The order of 2 forms of H₂OP⁺, by two-sided energy bounds

A. HPOH⁺ is a chain H–P–O–H′ with dihedral angle τ (0° is cis), with z pointing from P to O and H in the yz plane on the +y side. It has P–H = 1.45 Å, P–O = 1.57 Å, O–H′ = 0.98 Å, ∠HPO = 100°, ∠H′OP = 126° and τ = 0°. Its state is the lowest ¹A′ in Cs, from 7a′² 8a′² 9a′² 2a″² 10a′².
B. HPOH⁺ is a chain H–P–O–H′ with dihedral angle τ (0° is cis), with z pointing from P to O and H in the yz plane on the +y side. It has P–H = 1.44 Å, P–O = 1.58 Å, O–H′ = 0.98 Å, ∠HPO = 95°, ∠H′OP = 119° and τ = 180°. Its state is the lowest ¹A′ in Cs, from 7a′² 8a′² 9a′² 2a″² 10a′².

At each geometry Ĥ is the Coulomb Hamiltonian of 10 electrons (14 more are frozen) in 9 orbitals: the highest occupied orbitals of restricted Hartree–Fock in cc-pVTZ, and the virtual combinations that complete the STO-3G space by largest overlap. Its rounded integrals define a finite-basis problem, not the continuum one. Bound the energy differences, in mEh, from k Lanczos steps on each Hartree–Fock (HF) determinant. Bounds are rounded outwards. Widths are taken from the printed bounds; other table entries, intermediate steps and diagnostics use unrounded values.

As exceptions, Ritz differences, bounds on differences and percentages based on them come from bounds that are already rounded. The percentage after “at least” is rounded down.

Count each spectrum from its own HF energy (−416.503 Eh for A), so that the first Lanczos element is a₁ = 0. Later diagonal elements are a_k, and off-diagonal ones b_k. β is the second level rounded down, proved by an untimed Cholesky factorization of the whole matrix with its lowest state lifted. Percentages are the largest uncertified weights of excitations.
form | HF energy | states | second level | β | largest part of b₁² | b₁ | a₂ | b₂
A | 0 | 2744 | 81% 2a″ → 3a″ | 251 | 6.9% 7a′ 8a′ → 13a′² | 321.10 | 1685.38 | 743.70
B | −1.2791 | 2744 | 78% 2a″ → 3a″ | 243 | 8.2% 9a′ 2a″ → 3a″ 11a′ | 322.62 | 1673.44 | 741.04

The lowest Ritz value U is an upper bound, and Temple's U − σ²/(β − U) a lower one. Lehmann's, the best from the same moments, is the lowest level after adding the diagonal element that makes β an eigenvalue. Take k = 2. For B, U = 1673.44/2 − √(1673.44²/4 + 322.62²) ≈ −60.04, with the residual σ = 741.04×60.04/√(322.62² + 60.04²) = 135.58, so Temple gives −60.04 − 135.58²/303.04 > −120.8. Lehmann's extra element is 243 + 741.04²/(1673.44 − 243 + 322.62²/243) = 538.4, which gives −110.9. For A, U = 1685.38/2 − √(1685.38²/4 + 321.10²) ≈ −59.10, with the residual σ = 743.70×59.10/√(321.10² + 59.10²) = 134.62, so Temple gives −59.10 − 134.62²/310.10 ≈ −117.6. Lehmann's extra element is 251 + 743.70²/(1685.38 − 251 + 321.10²/251) = 550.8, which gives −108.1.

To enclose the difference between A and B (uncertified, 2.373), start from that of the HF energies, add a bound on the first one's correlation energy, and subtract the opposite bound on the second's. The correlation energies shown use Lehmann's bound:
k | ms | correlation, B | correlation, A | Ritz difference (no bound) | Temple | Lehmann | width/difference
1 | 18 | [−428.4, 0] | [−410.8, 0] | 1.3 | [−409.6, 429.7] | [−409.6, 429.7] | 350
2 | 38 | [−110.9, −60.0] | [−108.1, −59.1] | 2.2 | [−56.4, 63.0] | [−46.9, 53.1] | 42
3 | 55 | [−82.0, −67.6] | [−80.7, −66.5] | 2.38 | [−19.4, 24.2] | [−11.9, 16.8] | 12
4 | 72 | [−75.7, −70.1] | [−74.6, −69.0] | 2.38 | [−8.2, 12.8] | [−3.3, 8.0] | 4.8
6 | 100 | [−72.9, −71.5] | [−71.7, −70.4] | 2.38 | [−1.2, 6.0] | [1.0, 3.8] | 1.2
8 | 150 | [−72.43, −72.14] | [−71.34, −71.06] | 2.36 | [1.37, 3.33] | [2.07, 2.65] | 0.24
10 | 190 | [−72.353, −72.295] | [−71.263, −71.204] | 2.37 | [2.138, 2.587] | [2.311, 2.429] | 0.050
12 | 230 | [−72.341, −72.328] | [−71.247, −71.235] | 2.37 | [2.336, 2.420] | [2.360, 2.386] | 0.011
16 | 320 | [−72.338, −72.337] | [−71.244, −71.242] | 2.37 | [2.371, 2.377] | [2.372, 2.376] | 0.0017

Against the uncertified −72.34 and −71.24, the printed upper bounds at k = 4 are off by 2.24 and 2.24, which cancel to 0 in their difference. In the enclosure they add, along with Lehmann's 3.36 and 3.36, to 11.2 before its own rounding. The first row to prove that A lies above B is k = 6. Correlation within this space raises the difference by at least 85%.

form | largest weights (uncertified) | correlation, k = 16 | above B | kJ/mol | CCSD(T), kJ/mol
A | 94% RHF | [−71.244, −71.242] | [2.372, 2.376] | [6.22, 6.24] | 5.8
B | 94% RHF | [−72.338, −72.337] | 0 | 0 | 0

No other symmetry of the same spin in this space falls below these bounds. The last column, uncertified, correlates the valence electrons in all of cc-pVTZ. It puts A 6.9% below the middle of its interval, an effect of the small space that the bounds do not cover.